Bounds on the spin states of a square of two-orbital ions with 10 electrons

The cluster has eight orbitals and 10 electrons, with model parameters in eV:
- ions A, B, C and D: orbitals a and b at ε = 0, with b raised by 0.5; U = 1.5, J = 0.3
Each atom has Σ εᵢnᵢ + U Σ nᵢ↑nᵢ↓, plus Kanamori's (U − 5J/2)nᵢnⱼ − 2J Sᵢ·Sⱼ + J(c†ᵢ↑c†ᵢ↓cⱼ↓cⱼ↑ + h.c.) for each pair of its orbitals. The hopping −t Σσ (c†ᵢσ cⱼσ + h.c.) has t = 0.8 for A(a)–B(a), B(a)–C(a), C(a)–D(a) and A(a)–D(a); t = 0.2 for A(b)–B(b), B(b)–C(b), C(b)–D(b) and A(b)–D(b).

E(S) is this finite model's lowest energy with total spin S, measured from 9.2 eV, the rounded minimum without hopping. Which spin is lowest, and how much of the Hilbert space does a proof need?

Bounds are rounded outwards (lower ones down, upper ones up, after a tiny safety margin that can shift even round values). Unless stated otherwise, differences and percentages come from the printed numbers.

Write n(s) for an atom with n electrons and spin s. The atomic multiplets used below are
- A, B, C and D: 1(1/2) at 0 and 0.5; 2(1) at 1.1; 2(0) at 1.417, 1.7 and 2.583; 3(1/2) at 3.5 and 4; 4(0) at 7

Sort the states of spin S into classes by the multiplet on each atom, merging classes that differ by a symmetry of the bond pattern. If a state's parts have lengths xₖ, then ⟨H⟩ ≥ Σ fₖxₖ² − 2Σ τₖₗxₖxₗ, where fₖ is class k's atomic energy and τₖₗ, for l < k, is the norm of the hopping between two classes. So this comparison matrix's lowest eigenvalue bounds E(S) from below. H also conserves the parity of the electron count in each of {A(a), B(a), C(a), D(a)} and {A(b), B(b), C(b), D(b)}, so each parity sector can have its own matrix, and E(S) is at least the least of their bounds. Numerically a lowest state lies in (even, even) for S = 0 and 3. There the matrix has 92 classes for S = 0 and four classes for S = 3, of which the table lists the main ones.

class | A B C D | f | τ to earlier rows, S = 0 | τ to earlier rows, S = 3 | x² at the bound, S = 0 | true weight
1 | 3(1/2) 2(1) 3(1/2) 2(1) | 0 | – | – | 0.122 | 0.182
2 | 3(1/2) 3(1/2) 2(1) 2(1) | 0 | 1.96 to 1 | 1.60 to 1 | 0.216 | 0.362
3 | 3(1/2) 2(1) 3(1/2) 2(0) | 0.6 | 1.39 to 2 | no such state | 0.092 | 0.091
4 | 3(1/2) 3(1/2) 2(1) 2(0) | 0.6 | 1.13 to 1, 1.13 to 3 | no such state | 0.101 | 0.053
5 | 3(1/2) 2(1) 3(1/2) 2(0) | 0.817 | 0.334 to 2, 0.136 to 4 | no such state | 0.026 | 0.024
6 | 3(1/2) 3(1/2) 2(1) 2(0) | 0.817 | 0.385 to 1, 0.193 to 3, 0.457 to 5 | no such state | 0.024 | 0.027
7 | 3(1/2) 3(1/2) 2(1) 2(1) | 1 | 0.370 to 5 | – | 0.021 | 0.00003
8 | 3(1/2) 2(0) 3(1/2) 2(0) | 1.2 | 1.39 to 4 | no such state | 0.019 | <10⁻⁵
9 | 3(1/2) 3(1/2) 2(0) 2(0) | 1.2 | 1.39 to 3, 1.13 to 8 | no such state | 0.033 | 0.039
10 | 4(0) 2(1) 2(1) 2(0) | 1.417 | 0.385 to 2, 0.800 to 6, 0.427 to 7 | no such state | 0.014 | 0.018
11 | 3(1/2) 3(1/2) 3(1/2) 1(1/2) | 3.5 + 3.5 + 3.5 + 0.5 − 9.2 = 1.8 | 1.88 to 2, 1.39 to 4, 0.980 to 9 | no such state | 0.078 | 0.114
12 | 3(1/2) 3(1/2) 3(1/2) 1(1/2) | 4 + 3.5 + 3.5 − 9.2 = 1.8 | 0.346 to 2, 0.283 to 4, 0.771 to 6, 0.200 to 9 | no such state | 0.028 | 0.019
13 | 3(1/2) 2(1) 3(1/2) 2(0) | 1.983 | 0.0925 to 2, 0.0377 to 4, 0.206 to 6, 1.34 to 7 | no such state | 0.014 | 0.0007
14 | 4(0) 2(1) 3(1/2) 1(1/2) | 2.4 | 0.400 to 1, 0.200 to 3, 0.771 to 5, 0.771 to 10, 0.800 to 12, 0.214 to 13 | no such state | 0.013 | 0.014
the rest | … | … | … | … | 0.199 | 0.056

With their entries unrounded, the whole matrices' lowest eigenvalues are at least −3.957 and −1.601. Next, keep all states below a cut in f. Alone they give an upper bound. Keeping their coupling to the rest, whose own block is replaced by floors from its comparison matrix, gives a lower bound. For S = 0 the cuts keep 102, 666 and 1140 of 1176 states. The last row is a verified diagonalization, and the others took 10 s in all.

method | E(0) | E(1) | E(2) | E(3)
classes by charge alone | ≥ −5.292 | ≥ −5.126 | ≥ −4.177 | ≥ −1.960
classes by multiplet | ≥ −4.063 | ≥ −4.359 | ≥ −3.515 | ≥ −1.601
classes by multiplet and parity | ≥ −4.063 | ≥ −4.359 | ≥ −3.515 | ≥ −1.601
cut at 1 eV | [−4.063, −2.101] | [−4.359, −2.091] | [−3.515, −2.065] | [−1.601, −1.599]
cut at 3 eV | [−3.118, −2.871] | [−2.979, −2.819] | [−2.666, −2.665] | [−1.601, −1.599]
cut at 6 eV | [−2.967, −2.965] | [−2.896, −2.895] | [−2.666, −2.665] | [−1.601, −1.599]
all states | [−2.9661, −2.9660] | [−2.8957, −2.8956] | [−2.6657, −2.6656] | [−1.6001, −1.5999]

For S = 0 the multiplet bound in the sector shown misses the last row's upper end by 0.991 eV, or 33% of |E(0)|, which measures the gain from hopping. Making the true state's couplings between classes all negative accounts for 8% of the unrounded slack; that part is interference around loops of classes. The ground state is a singlet, and the triplet is 70.3 to 70.5 meV higher. Given its upper bound, the rows down to the cut at 6 eV already exclude the other spins shown. Comparing the bounds by multiplet and parity with each other would wrongly favour S = 1.

With every hopping scaled, the bound by multiplet and parity and a numerical eigenvector give these brackets.

factor | E(0) | E(1) | E(2) | E(3) | width/|E(0)|
0.25 | [−0.704, −0.569] | [−0.696, −0.551] | [−0.624, −0.531] | [−0.40001, −0.39999] | 24%
0.5 | [−1.674, −1.266] | [−1.686, −1.240] | [−1.443, −1.183] | [−0.80001, −0.79999] | 32%
1.5 | [−6.893, −4.801] | [−7.352, −4.704] | [−5.882, −4.220] | [−2.40001, −2.39999] | 44%
2 | [−9.776, −6.697] | [−10.390, −6.588] | [−8.274, −5.797] | [−3.36323, −3.36322] | 46%